A Delsarte–Yudin test of a Reed–Solomon code of length 6 and dimension 3 over GF(5) as a ground state of −ln r on S²³

N = 125 classical particles lie on the unit sphere in ℝ²⁴, and r is the chord between two. The energy E sums −ln r over all 7750 pairs, and E₀ is its minimum. The candidate is the values of all polynomials of degree below 3 over GF(5) at 5 fixed points, followed by the coefficient of degree 2, with each symbol replaced by a vertex of a regular simplex in ℝ⁴ centred at 0 and the whole vector normalized.

Bounds are rounded outwards (lower ones down, upper ones up). Unlike other decimals, differences from a bound (also as percentages) use its printed value.

Words that differ in w places have the inner product 1 − (5/24)w. Any 3 symbols determine a word, so inclusion–exclusion counts its partners as 60 at w = 4, 24 at w = 5, 40 at w = 6.

With t = x·y = 1 − r²/2, a pair has f(t) = −½ ln(2 − 2t). The zonal polynomials of S²³ are P₁ = t, P₂ = (24t² − 1)/23, P₃ = (26t³ − 3t)/23, P₄ = (728t⁴ − 156t² + 3)/575, P₅ = (168t⁵ − 56t³ + 3t)/115, … Decimals are calculated from unrounded values, and then rounded.
t | partners n | f | P₂ | P₃ | P₄ | P₅
−1/4 | 40 | −0.4581454 | 1/46 | 11/736 | −5/736 | −1/2944
−1/24 | 24 | −0.3669846 | −1/24 | 37/6912 | 197/41472 | −349/331776
1/6 | 60 | −0.2554128 | −1/69 | −41/2484 | −5/3726 | 17/7452
So E/N = ½ Σ n f = −21.22911. The candidate's structure factors S_k = 1 + Σ n P_k are S₁ = 0, S₂ = 0, S₃ = 1625/2208, S₄ = 30275/39744, S₅ = 116375/105984, so it's a 2-design. Any configuration's S_k are sums of squares, and for h = Σ c_k P_k,
2E/N = 125c₀ − h(1) + Σ n (f − h) + Σ_(k≥1) c_k S_k.
A bound needs h ≤ f and c₁, c₂, … ≥ 0.

Interpolating f at its own −1/4, −1/4, −1/24, −1/24, 1/6, 1/6 gives Newton coefficients −0.4581454, 0.4, 0.1803443, 0.1118944, 0.0940918, 0.08642388, and h = −0.3355351 + 0.5211016 P₁ + 0.2662222 P₂ + 0.1736849 P₃ + 0.1027589 P₄ + 0.0591592 P₅. It proves E₀/N ≥ −21.3647, and misses the candidate by (c₃S₃ + c₄S₄ + c₅S₅)/2 ≈ 0.136.

In an ideal 3-design, the 124 partners would have Σt = −1, Σt² = 101/24, Σt³ = −1. Gauss quadrature puts them at the roots of 2400t² + 552t − 77, that is at −0.3279, 0.0979, with weights 30.85, 93.15. Let h touch f nearby. The divided differences of f at −1/3, −1/3, 1/7, 1/7 are
order 0: −0.4904146, −0.4904146, −0.2694983, −0.2694983
order 1: 0.375, 0.4639244, 0.5833333
order 2: 0.1867412, 0.2507588
order 3: 0.1344369
Newton's products expand as
t + 1/3 = 1/3 + P₁
(t + 1/3)² = 11/72 + (2/3) P₁ + (23/24) P₂
(t + 1/3)²(t − 1/7) = 1/168 + (215/1638) P₁ + (253/504) P₂ + (23/26) P₃
So h = −0.3360845 + 0.51714 P₁ + 0.2464455 P₂ + 0.1189249 P₃. The slack f − h = (t + 1/3)²(t − 1/7)² f⁽⁴⁾(ξ)/24 is nonnegative, like every derivative of f. Hence E₀/N ≥ (125c₀ − h(1))/2 ≈ (125 × (−0.3360845) − 0.546426)/2, and
−21.2785 ≤ E₀/N ≤ −21.2291.

These bounds differ by 0.0494, which is 11% of the 0.430 saved over random positions. Of the slack, 3.6% comes from t = −1/4, 6.8% from t = −1/24, 1.0% from t = 1/6 and 88.6% from S₃. The candidate is not a ground state: numerical descent reaches a verified E/N ≤ −21.2715, which is below the candidate's E/N by 0.0424, or 86% of the gap. So −21.2785 ≤ E₀/N ≤ −21.2715.

Lower degrees give −21.74 (degree 1, contacts at −0.008) and −21.42 (degree 2, contacts at −1, 0.026).